Boundary terms in a cluster bound for the t–J–V model on a chain with four-rings, pentagons and four sites per cell at n = 1/2

Spin-½ electrons move on an infinite one-dimensional lattice with sites A, B, C and D in each cell, and the operators c are projected so that no site is doubly occupied. Each cell's bonds, with the far end's cell offset in brackets, are of five types:
  α: A–C
  β: B–D
  γ: C–D
  δ: A–A(1)
  ζ: A–B(1), B–A(1)
Coordination numbers are 5 for A, 3 for B, and 2 for C and D.

  H = Σ_bonds [−t T_ij + V n_i n_j + J(S_i·S_j − (1/4) n_i n_j)],

with T_ij = Σ_σ (c†_iσ c_jσ + h.c.), n_i = n_i↑ + n_i↓ and S_i the spin at i. Here t = 1, V = 1 and J = 1.5. There are n = 1/2 electrons per site, or 2 per cell, and e is the ground-state energy per site.

Take the cluster A0 B0 C0 D0 A1 B1, with sites numbered 1 to 6 in that order. Sites are named by position, so B1 is site B of cell 1. Which equalities between the means of equivalent operators raise its lower bound on e most, starting from equal weights?

Bounds are rounded outwards (lower ones down, upper ones up). Gaps and percentages come from the printed numbers.

Averaging a ground state over the lattice's symmetries keeps its energy and gives equivalent terms equal means. So if a cluster operator h has the same total coefficient, for each type of term, as one cell of H − μ Σ n_i, then 4e − 2μ = ⟨h⟩, which is at least the lowest level λ of h over all sectors of particle number and Sᶻ. Each bound has its own best μ, and a cluster's means refer to a mixture of the lowest states of h with the right density. The cluster has the bonds α 13, β 24, γ 34, δ 15, ζ 16 25. Equal weights give
  h = −(T_13 + T_15 + T_16 + T_24 + T_25 + T_34) + 1.5(S_1·S_3 + S_1·S_5 + S_1·S_6 + S_2·S_4 + S_2·S_5 + S_3·S_4) + 0.625(n_1 n_3 + n_1 n_5 + n_1 n_6 + n_2 n_4 + n_2 n_5 + n_3 n_4) − μ[0.5(n_1 + n_2 + n_5 + n_6) + (n_3 + n_4)],
and e ≥ −0.9440 at μ ≈ 0.48. The largest sector has 90 states. Some of the means that should agree are (uncertified)
  T_16 0.754, T_25 0.665;
  S_1·S_6 −0.065, S_2·S_5 −0.031;
  n_1 n_6 0.151, n_2 n_5 0.080;
  n_1 0.463, n_5 0.395;
  n_2 0.505, n_6 0.638.

Upper bounds come from trial states. Uncorrelated sites, filled at random, have energy 15/64. A Fermi sea with one fixed spin direction on each site (a net spin of 0.25 per site) gives e ≤ −0.4771. Matrix-product states of bond dimension 16, 40 and 100 give e ≤ −0.7045, −0.7187 and −0.7227. A gap is the distance from a lower bound to −0.7227, relative to the energy 15/64 + 0.7227 ≈ 0.9571 gained over the uncorrelated sites.

If operators F and G are equivalent in the lattice, a multiple of F − G may be added to h, and the best one forces ⟨F⟩ = ⟨G⟩. We write S_ij = ½ c†_i σ c_j + h.c. (σ being the Pauli matrices). For the five types of operator whose means disagree most, among simple ones on up to three orbitals, imposing just the most violated relation gives
  n_6 − n_2, with mean 0.133: e ≥ −0.9413;
  n_6 T_15 − n_2 T_15, with mean 0.120: e ≥ −0.9406;
  n_6 T_12 − n_2 T_56, with mean 0.101: e ≥ −0.9415;
  T_16 − T_25, with mean 0.089: e ≥ −0.9410;
  S_5·S_12 − S_1·S_56, with mean 0.080: e ≥ −0.9369.
Each step below makes such trials and keeps the best, reoptimizing all coefficients. An arrow is a translation, and ~ another symmetry.
step | F | G | their sites | ⟨F⟩, ⟨G⟩ before | both after | lower bound | its rise as a share of the starting gap
1 | S_5·S_12 | S_1·S_56 | A1 A0 B0 ~ A0 A1 B1 | −0.058, −0.138 | −0.082 | −0.9369 | 3.2%
2 | n_6 T_12 | n_2 T_56 | B1 A0 B0 ~ B0 A1 B1 | 0.250, 0.169 | 0.213 | −0.9353 | 0.7%
3 | T_56 | T_12 | A1 B1 → A0 B0 | 0.260, 0.171 | 0.204 | −0.9287 | 3.0%
4 | T_16 | T_25 | A0 B1 ~ B0 A1 | 0.783, 0.726 | 0.751 | −0.9274 | 0.6%
5 | n_1 n_6 | n_2 n_5 | A0 B1 ~ B0 A1 | 0.122, 0.089 | 0.098 | −0.9263 | 0.5%
6 | n_2 S_5·S_6 | n_6 S_1·S_2 | B0 A1 B1 ~ B1 A0 B0 | −0.007, −0.023 | −0.016 | −0.9238 | 1.1%
7 | S_2·S_16 | S_6·S_25 | B0 A0 B1 ~ B1 B0 A1 | 0.054, 0.036 | 0.047 | −0.9230 | 0.4%
8 | n_6 | n_2 | B1 → B0 | 0.602, 0.558 | 0.574 | −0.9225 | 0.2%
9 | n_1 n_2 | n_5 n_6 | A0 B0 → A1 B1 | 0.264, 0.250 | 0.259 | −0.9214 | 0.5%
10 | n_1 T_26 | n_5 T_26 | A0 B0 B1 ~ A1 B0 B1 | −0.102, −0.117 | −0.102 | −0.9210 | 0.2%
11 | n_1 T_25 | n_5 T_16 | A0 B0 A1 ~ A1 A0 B1 | 0.332, 0.327 | 0.330 | −0.9208 | 0.1%
12 | n_5 T_12 | n_1 T_56 | A1 A0 B0 ~ A0 A1 B1 | 0.019, 0.015 | 0.012 | −0.9204 | 0.2%

At step 6 the largest mismatch, 0.025 between n_6 T_25 and n_2 T_16, would have gained 0.0002, against 0.0025 for the one kept. Steps 1, 2, 3, 6, 7, 9, 10, 11 and 12 bring in operators that h did not contain. Rounded to three decimals, the final certificate, at μ = 0.432, adds to h
  1.101(S_5·S_12 − S_1·S_56) + 0.193(n_6 T_12 − n_2 T_56) + 0.276(T_56 − T_12) + 0.203(T_16 − T_25) − 0.254(n_1 n_6 − n_2 n_5) + 0.513(n_2 S_5·S_6 − n_6 S_1·S_2) + 1.013(S_2·S_16 − S_6·S_25) + 0.532(n_6 − n_2) + 0.163(n_1 n_2 − n_5 n_6) + 0.427(n_1 T_26 − n_5 T_26) + 0.554(n_1 T_25 − n_5 T_16) + 0.746(n_5 T_12 − n_1 T_56).
With 0, 1, 2, … electrons the lowest levels are about 0.00, −2.66, −4.546, −4.546, −4.545, −3.72, −1.74. The proved minimum gives e ≥ [−4.5459 + 0.432 × 2]/4 ≥ −0.9205. A separate certificate, not shown, has less rounded coefficients, and its own minimum over all particle numbers gives −0.9204.

Optimizing the weights of H's terms imposes 5 relations and gives −0.9322. Whole families add to that:
family | more relations | lower bound | share of that gap closed
+ S_k·S_ij | 6 | −0.9219 | 4.9%
+ n_k T_ij | 6 | −0.9251 | 3.4%
+ n_k S_i·S_j | 6 | −0.9266 | 2.7%
+ T_ij | 1 | −0.9308 | 0.7%
+ n_i n_j | 1 | −0.9315 | 0.3%
+ n_k n_i n_j | 2 | −0.9318 | 0.2%
+ S_i·S_j | 1 | −0.9319 | 0.1%
+ the families on up to two orbitals together | 3 | −0.9286 | 1.7%
+ the families on up to three orbitals together | 23 | −0.9197 | 6.0%
The single families' largest mismatches at the optimized weights are S_2·S_56 0.051 against S_6·S_12 −0.017; n_1 T_26 −0.089 against n_5 T_26 −0.163; n_2 S_5·S_6 −0.006 against n_6 S_1·S_2 −0.022; T_56 0.184 against T_12 0.142; n_1 n_2 0.257 against n_5 n_6 0.245; n_1 n_2 n_5 0.024 against n_1 n_5 n_6 0.018; S_1·S_2 0.005 against S_5·S_6 −0.006.
The last row took 0.4 s from a warm start, and the twelve chosen relations reach 97% of its gain over their starting point.

The gap 0.1970 of the best bound splits among the terms of H by the difference of their uncertified means:
term | coefficient per site | mean in the bound | in the best trial state | part of the gap
T_ij on α bonds | −0.25 | 0.4552 | 0.4432 | 0.0030
S_i·S_j on α bonds | 0.375 | −0.0590 | −0.0271 | 0.0120
n_i n_j on α bonds | 5/32 | 0.1430 | 0.1429 | −0.00002
T_ij on β bonds | −0.25 | 0.4680 | 0.6281 | −0.0400
S_i·S_j on β bonds | 0.375 | −0.2027 | −0.1368 | 0.0247
n_i n_j on β bonds | 5/32 | 0.2775 | 0.2007 | −0.0120
T_ij on γ bonds | −0.25 | 0.7064 | 0.6830 | 0.0059
S_i·S_j on γ bonds | 0.375 | −0.0246 | −0.1390 | −0.0429
n_i n_j on γ bonds | 5/32 | 0.0965 | 0.1940 | 0.0152
T_ij on δ bonds | −0.25 | 0.4490 | 0.3585 | 0.0226
S_i·S_j on δ bonds | 0.375 | −0.0438 | −0.0240 | 0.0074
n_i n_j on δ bonds | 5/32 | 0.1456 | 0.0939 | −0.0081
T_ij on ζ bonds | −0.5 | 0.7635 | 0.3900 | 0.1868
S_i·S_j on ζ bonds | 0.75 | −0.0406 | −0.0292 | 0.0086
n_i n_j on ζ bonds | 0.3125 | 0.1039 | 0.1478 | 0.0137
These approximate parts add up to 0.1969.

Result: −0.9197 ≤ e ≤ −0.7227, a gap of 21%. The lower bound comes from adding the families on up to three orbitals together, by a separate certificate that is not shown. The best mean-field energy found, −0.4771, is too high by 0.2456 to 0.4426.